The scattering parameter of the potential 1/sinh(r) in two dimensions, |m| = 1, bounded by its Born series

In the continuum in two dimensions, H = −∇² + g v(r) (ħ = 1, mass ½), with v(r) = 1/sinh(r). At zero energy and |m| = 1 the radial function R approaches r − a/r. How tightly do N Born terms confine a at g = 2.5 and g = −1.6, and what changes with |m| = 2?

Bounds are rounded outwards (lower ones down, upper ones up), as is the limit on the eigenvalues x, but coefficients in formulas go to the nearest. Percentages, except shares of μ, come from the printed numbers.

In the Born series a = m₀g − m₁g² + m₂g³ − …, each order inserts v and the zero-energy Green function min(r, s)/(2 max(r, s)) once more. Piecewise Taylor polynomials enclose these nested integrals in 1.7 s:

m₀ = ∫ r³ v dr/2 ≈ 6.088068
m₁ ≈ 2.395431, m₂ ≈ 1.250489, m₃ ≈ 0.6974593, m₄ ≈ 0.3968366, m₅ ≈ 0.2272918, m₆ ≈ 0.1304845

These are moments of a positive measure μ on the eigenvalues x of the Birman–Schwinger kernel K = √v (−∇²)⁻¹ √v, and a = ∫ g dμ/(1 + gx). Here Tr K ≈ 1.2337 and Tr K³ ≈ 0.20094, which exceeds each x³, so 0 < x < 1/1.7. For g > −1.7, Jensen's inequality for dμ shows that 6.08807g/(1 + 0.393463g) is below a for repulsion and above it for attraction. For x dμ it gives a ≤ 6.08807g − 2.39543g²/(1 + 0.522031g). For (1 − 1.7x)dμ, whose mean is (m₁ − 1.7m₂)/(m₀ − 1.7m₁) ≈ 0.133741, it gives a ≥ 2.60902g/(1 + 0.133741g) + 3.47905g/(1 + 10g/17). With m₀m₂ − m₁² ≈ 1.8750, m₀m₃ − m₁m₂ ≈ 1.2507 and m₁m₃ − m₂² ≈ 0.10699, the two-point Gauss rule sharpens the first formula to (6.08807g + 1.66567g²)/(1 + 0.667059g + 0.0570634g²). Decimals are shown rounded, while these formulas, the Born sums and the bounds use unrounded ones. The tables use such rules for N moments, fixing nodes at the ends of the range as needed (Radau, Lobatto), and gaps are relative to a as found by direct integration.

At g = 2.5 the series diverges, its radius being below m₁/m₂ ≈ 1.916:
N | Born sum | lower | upper | gap
1 | 15.22 | 6.16 | 15.23 | 107%
2 | 0.2487 | 7.67 | 9.17 | 18%
3 | 19.79 | 8.408 | 8.73 | 3.8%
4 | −7.457 | 8.474 | 8.534 | 0.71%
5 | 31.30 | 8.4906 | 8.5029 | 0.14%
6 | −24.19 | 8.49892 | 8.5009 | 0.023%
7 | 55.45 | 8.49906 | 8.499239 | 0.0021%
Direct integration (uncertified) gives 8.499211, so the upper bound has 58% of the slack at N = 4.

At g = −1.6 the sector has no bound state, since 1.6 < 1.7:
N | Born sum | lower | upper | gap
1 | −9.741 | −165.6 | −9.7 | 202%
2 | −15.87 | −114.0 | −26.2 | 114%
3 | −21.00 | −100.0 | −46.9 | 69%
4 | −25.57 | −96.1 | −69.5 | 34%
5 | −29.73 | −91.9 | −75.9 | 21%
6 | −33.54 | −85.0 | −77.04 | 10%
7 | −37.04 | −78.4 | −77.1353 | 1.6%
Direct integration (uncertified) gives −77.1436, so the four-term sum misses by 67% and the Gauss rule by 9.9%.

With |m| = 2, R approaches r² − a/r²:
m₀ = ∫ r⁵ v dr/4 ≈ 60.08682
m₁ ≈ 3.799790, m₂ ≈ 0.4965058, m₃ ≈ 0.08029967
Now Tr K ≈ 0.61685 and Tr K² ≈ 0.054038, so 0 < x < 1/4.3. For g > −4.3, 52.3070g/(1 + 0.0380549g) + 7.77978g/(1 + 10g/43) ≤ a ≤ 60.0868g − 3.79979g²/(1 + 0.130667g). At g = 2.5 that is 131.70 ≤ a ≤ 132.32, around the integrated 132.038, a gap of 0.47% instead of 3.8%. The Gauss rule (60.0868g + 7.66852g²)/(1 + 0.190862g + 0.00380667g²) gives a ≥ 132.013. Numerically, the largest x is 1/5.290 instead of 1/1.740, and its share of μ 17% instead of 59%.